A strict-correlation bound on the ground state of four electrons hopping on 6 sites of a square lattice

A finite lattice model has four spin-½ electrons, at most two per site. The sites are A (0,0), B (1,0), C (2,0), D (3,0), E (1,1), F (2,1):

  A B C D
    E F

The Coulomb pair energy 36/r is rounded to w = 36, 25, 18, 16, 12 at squared distances r² = 1, 2, 4, 5, 9. A pair on one site has w = 50. A uniform field, adding 2 per unit of the first coordinate, gives the rounded site energies v = A 0, B 2, C 4, D 6, E 2, F 4. With n_i counting the particles on site i, the Hamiltonian is Ĥ = T + Σ v_i n_i + W, where W is the total repulsion and T hops with amplitude −t = −10 along the bonds AB, BC, BE, CD, CF, EF. E₀ is its lowest eigenvalue.

Bounds are rounded outwards (lower ones down, upper ones up). Gaps come from the printed numbers.

The pair energies are
   A  B  C  D  E  F
A 50 36 18 12 25 16
B    50 36 18 36 25
C       50 36 25 36
D          50 16 25
E             50 36
F                50

Upper bounds. Without hopping, the best configuration (list of occupied sites) is AADF, with repulsion 50 + 12 + 16 + 12 + 16 + 25 = 131 and site energy 10, so E₀ ≤ 141. A trial vector from diagonalizing 225 states of least |S_z| gives E₀ ≤ 103.67, with ⟨n⟩ = A 1.06, B 0.43, C 0.39, D 0.96, E 0.58, F 0.58. Gaps are relative to the 37.33 that hopping gains.

Lower bounds. For any potential u, Ĥ = (T + Σ (v_i + u_i) n_i) + (W − Σ u_i n_i). The first part describes free fermions, and is at least the sum of its lowest filled levels, which are rounded down here. The second is classical, and is at least its minimum over the 90 configurations.
1. Take u = 0. The filled levels sum to −2·19.60 − 2·5.57 = −50.34. The classical minimum is 130, at ADEF. So E₀ ≥ 79.66 (gap 64%).
2. Take u = −v, which leaves bare hopping. The filled levels sum to −2·22.47 − 2·8.02 = −60.98. The classical minimum is 131 + 10 = 141, at AADF. So E₀ ≥ 80.02 (gap 63%).
3. Take the mean field of the trial occupations, Σ_{j≠i} w_ij ⟨n_j⟩ + 25⟨n_i⟩, rounded and shifted: u = (2, 34, 32, 0, 20, 19). The filled levels sum to −2·1.89 + 2·2.27 = 0.76. The classical minimum is 161 − 87 = 74, at BBDF. So E₀ ≥ 74.76 (gap 77%).
4. Maximize over u, which is Kohn–Sham theory with the strictly correlated functional, and round: u = (6, 19, 17, 0, 9, 7). The filled levels sum to −2·7.74 + 2·1.82 = −11.84. The classical minimum is 132 − 32 = 100, at ABDF (tied with ACDE). So E₀ ≥ 88.16 (gap 42%).

Before u is rounded, mixtures of the free ground states and of the classical minima share one density, A 1.00, B 0.50, C 0.50, D 1.00, E 0.50, F 0.50 (uncertified). The determinant of the filled levels is itself a trial state, with energy at most 113.0. The gap of 15.51 has two sources: the trial vector lies 4.17 above step 4's sum of levels and 11.34 above its classical minimum. Eight of the vector's likeliest configurations are
configuration | repulsion W | Σu | W − Σu above its minimum | probability
ADEF | 12 + 25 + 16 + 16 + 25 + 36 = 130 | 22 | 8 | 0.157
ABDF | 36 + 12 + 16 + 18 + 25 + 25 = 132 | 32 | 0 | 0.157
ACDE | 18 + 12 + 25 + 36 + 25 + 16 = 132 | 32 | 0 | 0.127
ABDE | 36 + 12 + 25 + 18 + 36 + 16 = 143 | 34 | 9 | 0.075
AADF | 50 + 12 + 16 + 12 + 16 + 25 = 131 | 19 | 12 | 0.054
ABCD | 36 + 18 + 12 + 36 + 18 + 36 = 156 | 42 | 14 | 0.049
ACDF | 18 + 12 + 16 + 36 + 36 + 25 = 143 | 30 | 13 | 0.048
ADEE | 12 + 25 + 25 + 16 + 16 + 50 = 144 | 24 | 20 | 0.043

Changing the hopping, with u optimized anew and each gap relative to that hopping's gain:
t | E₀ ≥, with u = 0 | E₀ ≥, best u | E₀ ≤ | gap
1 | 130.7 | 138.09 | 140.07 | 213%
2 | 125.9 | 132.83 | 137.70 | 148%
8 | 91.6 | 99.35 | 113.40 | 51%
10 | 79.6 | 88.16 | 103.67 | 42%
20 | 19.3 | 32.33 | 50.20 | 20%
80 | −346.1 | −324.91 | −306.42 | 4.1%